The zero-point energy of springs on the complete bipartite graph of 2 + 3 sites

Each site has a position x and a momentum p = −i∂/∂x. Enclose the lowest eigenvalue E₀ of
  (a) 2H = Σ pᵢ² + x₁² + x₂² + x₃² + x₄² + x₅² + (x₁ − x₃)² + (x₁ − x₄)² + (x₁ − x₅)² + (x₂ − x₃)² + (x₂ − x₄)² + (x₂ − x₅)²
  (b) 2H = Σ pᵢ² + 2x₁² + 2x₂² + 2x₃² + 2x₄² + 2x₅² + (x₁ − x₃)² + (x₁ − x₄)² + (x₁ − x₅)² + (x₂ − x₃)² + (x₂ − x₄)² + (x₂ − x₅)²
  (c) 2H = Σ pᵢ² + 3x₁² + 3x₂² + x₃² + x₄² + x₅² + 4(x₁ − x₃)² + 4(x₁ − x₄)² + 4(x₁ − x₅)² + 4(x₂ − x₃)² + 4(x₂ − x₄)² + 4(x₂ − x₅)²

Bounds are rounded outwards (lower ones down, upper ones up), and the rounded matrix W has its diagonal lowered where the proof needs it. Percentages come from the rounded numbers as printed.

(a) The potential is xᵀKx/2, with K = [[4, 0, −1, −1, −1], [0, 4, −1, −1, −1], [−1, −1, 3, 0, 0], [−1, −1, 0, 3, 0], [−1, −1, 0, 0, 3]]. Dropping the springs gives E₀ ≥ 5/2 = 2.5, and a product of Gaussians gives E₀ ≤ ½Σ√Kᵢᵢ = 2 + 3√3/2 ≤ 4.5981. The exact answer is ½ tr √K, so let W be a rounded, symmetric √K. With A = ∇ + Wx and R = K − W², 2H = A†·A + ΣWᵢᵢ + xᵀRx. If R is diagonally dominant then R ⪰ 0, and ½ tr W is a lower bound. The energy of the state exp(−xᵀWx/2) exceeds that by ¼ tr(RW⁻¹), which is at most (tr R)/(4w) if W ⪰ w > 0.

Keeping only the diagonal and the bonds, take W = [[1.8, 0, −0.3, −0.3, −0.3], [0, 1.8, −0.3, −0.3, −0.3], [−0.3, −0.3, 1.5, 0, 0], [−0.3, −0.3, 0, 1.5, 0], [−0.3, −0.3, 0, 0, 1.5]].
Then R = [[0.49, −0.27, −0.01, −0.01, −0.01], [−0.27, 0.49, −0.01, −0.01, −0.01], [−0.01, −0.01, 0.57, −0.18, −0.18], [−0.01, −0.01, −0.18, 0.57, −0.18], [−0.01, −0.01, −0.18, −0.18, 0.57]], whose diagonal dominates by 0.19, 0.19, 0.19, 0.19, 0.19. So E₀ ≥ 4.05. Gershgorin's discs give w = 0.9, and E₀ ≤ 4.05 + 2.69/(4·0.9) = 1727/360 ≤ 4.7973, which does not improve on the earlier upper bound.

Take W = [[1.88, −0.06, −0.28, −0.28, −0.28], [−0.06, 1.88, −0.28, −0.28, −0.28], [−0.28, −0.28, 1.62, −0.06, −0.06], [−0.28, −0.28, −0.06, 1.62, −0.06], [−0.28, −0.28, −0.06, −0.06, 1.62]].
Then R = [[0.2268, −0.0096, −0.0704, −0.0704, −0.0704], [−0.0096, 0.2268, −0.0704, −0.0704, −0.0704], [−0.0704, −0.0704, 0.2116, 0.034, 0.034], [−0.0704, −0.0704, 0.034, 0.2116, 0.034], [−0.0704, −0.0704, 0.034, 0.034, 0.2116]], whose diagonal dominates by 0.006, 0.006, 0.0028, 0.0028, 0.0028. So E₀ ≥ 4.31. Gershgorin's discs give w = 0.94, and E₀ ≤ 4.31 + 1.0884/(4·0.94) = 8647/1880 ≤ 4.5995, which does not improve on the earlier upper bound.

Hence 4.31 ≤ E₀ ≤ 4.5981, a gap of 14% of the upper bound on what the springs add (4.5981 − 2.5 = 2.0981). Numerically (uncertified) E₀ ≈ 4.4568, so the lower bound has 51% of the slack.

(b) Now K = [[5, 0, −1, −1, −1], [0, 5, −1, −1, −1], [−1, −1, 4, 0, 0], [−1, −1, 0, 4, 0], [−1, −1, 0, 0, 4]]. Without springs, E₀ ≥ 5√2/2 ≥ 3.5355, and a product of Gaussians gives E₀ ≤ ½Σ√Kᵢᵢ = 3 + √5 ≤ 5.2361.

Take W = [[2, 0, −0.2, −0.2, −0.2], [0, 2, −0.2, −0.2, −0.2], [−0.2, −0.2, 1.8, 0, 0], [−0.2, −0.2, 0, 1.8, 0], [−0.2, −0.2, 0, 0, 1.8]].
Then R = [[0.88, −0.12, −0.24, −0.24, −0.24], [−0.12, 0.88, −0.24, −0.24, −0.24], [−0.24, −0.24, 0.68, −0.08, −0.08], [−0.24, −0.24, −0.08, 0.68, −0.08], [−0.24, −0.24, −0.08, −0.08, 0.68]], whose diagonal dominates by 0.04, 0.04, 0.04, 0.04, 0.04. So E₀ ≥ 4.7. Gershgorin's discs give w = 1.4, and E₀ ≤ 4.7 + 3.8/(4·1.4) = 753/140 ≤ 5.3786, which does not improve on the earlier upper bound.

Take W = [[2.16, −0.04, −0.24, −0.24, −0.24], [−0.04, 2.16, −0.24, −0.24, −0.24], [−0.24, −0.24, 1.92, −0.04, −0.04], [−0.24, −0.24, −0.04, 1.92, −0.04], [−0.24, −0.24, −0.04, −0.04, 1.92]].
Then R = [[0.16, 0, −0.0496, −0.0496, −0.0496], [0, 0.16, −0.0496, −0.0496, −0.0496], [−0.0496, −0.0496, 0.1952, 0.0368, 0.0368], [−0.0496, −0.0496, 0.0368, 0.1952, 0.0368], [−0.0496, −0.0496, 0.0368, 0.0368, 0.1952]], whose diagonal dominates by 0.0112, 0.0112, 0.0224, 0.0224, 0.0224. So E₀ ≥ 5.04. Gershgorin's discs give w = 1.36, and E₀ ≤ 5.04 + 0.9056/(4·1.36) = 8851/1700 ≤ 5.2065.

Hence 5.04 ≤ E₀ ≤ 5.2065, a gap of 10% of the upper bound on what the springs add (5.2065 − 3.5355 = 1.671). Numerically E₀ ≈ 5.1480, so the lower bound has 65% of the slack.

(c) Now K = [[15, 0, −4, −4, −4], [0, 15, −4, −4, −4], [−4, −4, 9, 0, 0], [−4, −4, 0, 9, 0], [−4, −4, 0, 0, 9]]. Without springs, E₀ ≥ 3/2 + √3 ≥ 3.2320, and a product of Gaussians gives E₀ ≤ ½Σ√Kᵢᵢ = 9/2 + √15 ≤ 8.3730.

Keeping only the diagonal and the bonds, take W = [[3.4, 0, −0.7, −0.7, −0.7], [0, 3.4, −0.7, −0.7, −0.7], [−0.7, −0.7, 2.4, 0, 0], [−0.7, −0.7, 0, 2.4, 0], [−0.7, −0.7, 0, 0, 2.4]].
Then R = [[1.97, −1.47, 0.06, 0.06, 0.06], [−1.47, 1.97, 0.06, 0.06, 0.06], [0.06, 0.06, 2.26, −0.98, −0.98], [0.06, 0.06, −0.98, 2.26, −0.98], [0.06, 0.06, −0.98, −0.98, 2.26]], whose diagonal dominates by 0.32, 0.32, 0.18, 0.18, 0.18. So E₀ ≥ 7. Gershgorin's discs give w = 1, and E₀ ≤ 7 + 10.72/(4·1) = 9.68, which does not improve on the earlier upper bound.

Take W = [[3.55, −0.2, −0.65, −0.65, −0.65], [−0.2, 3.55, −0.65, −0.65, −0.65], [−0.65, −0.65, 2.75, −0.15, −0.15], [−0.65, −0.65, −0.15, 2.75, −0.15], [−0.65, −0.65, −0.15, −0.15, 2.75]].
Then R = [[1.09, 0.1525, −0.23, −0.23, −0.23], [0.1525, 1.09, −0.23, −0.23, −0.23], [−0.23, −0.23, 0.5475, −0.0425, −0.0425], [−0.23, −0.23, −0.0425, 0.5475, −0.0425], [−0.23, −0.23, −0.0425, −0.0425, 0.5475]], whose diagonal dominates by 0.2475, 0.2475, 0.0025, 0.0025, 0.0025. So E₀ ≥ 7.675. Gershgorin's discs give w = 1.15, and E₀ ≤ 7.675 + 3.8225/(4·1.15) ≤ 8.5060, which does not improve on the earlier upper bound.

Hence 7.675 ≤ E₀ ≤ 8.3730, a gap of 14% of the upper bound on what the springs add (8.373 − 3.232 = 5.141). Numerically E₀ ≈ 7.9568, so the upper bound has 60% of the slack.